The lowest band of a two-dimensional electron in a reversing magnetic field

H = −∂²/∂x² + (−i∂/∂y − A(x))² + V(x) acts in the continuum plane. The field B = A′ is −2 for x < 0, 0.5 for 0 < x < 1.5, −2 for 1.5 < x < 2.5 and 1 for x > 2.5, and A(0) = 0. V is 0.5 for 0 < x < 1.5, and otherwise 0. Enclose E, the bottom of the spectrum.

Bounds are rounded outwards (lower ones down, upper ones up), and the least values of G and the parabolas' minima are rounded down. Gaps come from the printed numbers.

Here A = −2x, ½x, −2x + 3.75 and x − 3.75 in turn. For ψ = e^(iky)f(x), the potential for f is (A − k)² + V, with lowest level E(k). The commutator of the two velocities gives H ≥ −B + V ≥ −1. Dropping the field altogether gives 0.

From above, take f = 6 + 5x − x² on −1 < x < 6, and 0 elsewhere.
x | ∫f² | ∫f′² | ∫Af² | ∫A²f²
−1 to 0 | 391/30 | 109/3 | 41/6 | 592/105
0 to 1.5 | 9999/80 | 39/2 | 14229/256 | 535977/17920
1.5 to 2.5 | 34103/240 | 4/3 | −7579/192 | ≈57.7149
2.5 to 6 | 16807/60 | 343/6 | −16807/384 | 621859/3840
The best k is ⟨A⟩ ≈ −0.0372, with energy 0.2041 + 0.4555 − 0.0014 + 0.1115 (the last from V), so E ≤ 0.770.

At k = −0.2, for any continuous F, expanding ∫(f′ + Ff)² ≥ 0 bounds E(k) by the least of G = F′ − F² + (A + 0.2)² + V.
x | F | G | least
below 0 | −0.82 + 1.4x | 0.7676 + 1.496x + 2.04x² | 0.493
0 to 0.5 | −0.82 + 0.6x | 0.4676 + 1.184x − 0.11x² | 0.467
0.5 to 1 | −0.54 + 0.04x | 0.2884 + 0.2432x + 0.2484x² | 0.472
1 to 1.5 | −0.22 − 0.28x | 0.2116 + 0.0768x + 0.1716x² | 0.460
1.5 to 2 | −1.54 + 0.6x | 13.8309 − 13.952x + 3.64x² | 0.461
2 to 2.5 | −1.46 + 0.56x | 14.0309 − 14.1648x + 3.6864x² | 0.446
2.5 to 3 | −0.46 + 0.16x | 12.5509 − 6.9528x + 0.9744x² | 0.462
3 to 3.5 | −1.54 + 0.52x | 10.7509 − 5.4984x + 0.7296x² | 0.444
3.5 to 4 | −1.82 + 0.6x | 9.8901 − 4.916x + 0.64x² | 0.449
4 to 4.5 | −1.82 + 0.6x | 9.8901 − 4.916x + 0.64x² | 0.466
above 4.5 | −3.62 + x | 0.4981 + 0.14x | 1.128
So E(−0.2) ≥ 0.444, against an uncertified estimate of 0.694.

Outside −5.25 ≤ k ≤ 4.75, |A − k| ≥ 4 for 0 ≤ x ≤ 2.5. Any zero of A − k then has 2.5 magnetic lengths of uniform field on each side. Cut out with Neumann ends, that oscillator starts above 0.98|B|, and the potential is higher everywhere else, so E(k) ≥ 0.98. In between, E(k) − k² is a minimum of functions linear in k, so it's concave and lies above its chords. Fine step potentials bound E(k) at each node:
k | E(k) ≥ | parabola below E back to the last node (rounded) | its minimum
−5.25 | 21.266 | – | –
−1 | 1.036 | k² + 1.4900k + 1.5260 | 1.036 at −1
−0.4 | 0.709 | k² + 0.8550k + 0.8910 | 0.708 at −0.43
−0.3 | 0.697 | k² + 0.5800k + 0.7810 | 0.697 at −0.3
−0.17 | 0.694 | k² + 0.4469k + 0.7411 | 0.691 at −0.22
0 | 0.709 | k² + 0.2582k + 0.7090 | 0.692 at −0.13
0.4 | 0.807 | k² − 0.1550k + 0.7090 | 0.702 at 0.08
1 | 0.992 | k² − 1.0917k + 1.0837 | 0.785 at 0.55
1.9 | 0.999 | k² − 2.8922k + 2.8842 | 0.792 at 1.45
2.9 | 0.999 | k² − 4.8000k + 6.5090 | 0.749 at 2.40
3.8 | 0.999 | k² − 6.7000k + 12.0190 | 0.796 at 3.35
4.75 | 0.999 | k² − 8.5500k + 19.0490 | 0.773 at 4.28
The weakest stretch, −0.3 to −0.17, gives E ≥ 0.691.

Finite elements at k = −0.208 give E ≤ 0.69369. Adding nodes where the bound is weakest, with each E(k) bounded to five places:
nodes | weakest k | lower | gap/max abs(B) | seconds
2 | 0.76 | −15 | 7.8 | 0.9
4 | −0.50 | −1.3 | 1.0 | 1
7 | 3.83 | 0.14 | 0.28 | 2
11 | −0.41 | 0.6855 | 0.0041 | 3
16 | −0.21 | 0.69353 | 8.0e-5 | 5
With 16 nodes, the parabolas stay above the unrounded upper bound outside [−0.24, −0.17], so any minimizing k lies there.

At k = −0.208, ⟨x⟩ ≈ 2.73, ⟨(A − k)²⟩ ≈ 0.392 and E″ ≈ 0.80, and the regions hold 0.0121, 0.1252, 0.2578 and 0.6049 of the state (uncertified). The band dips at least 0.306 below the bulk Landau level 1.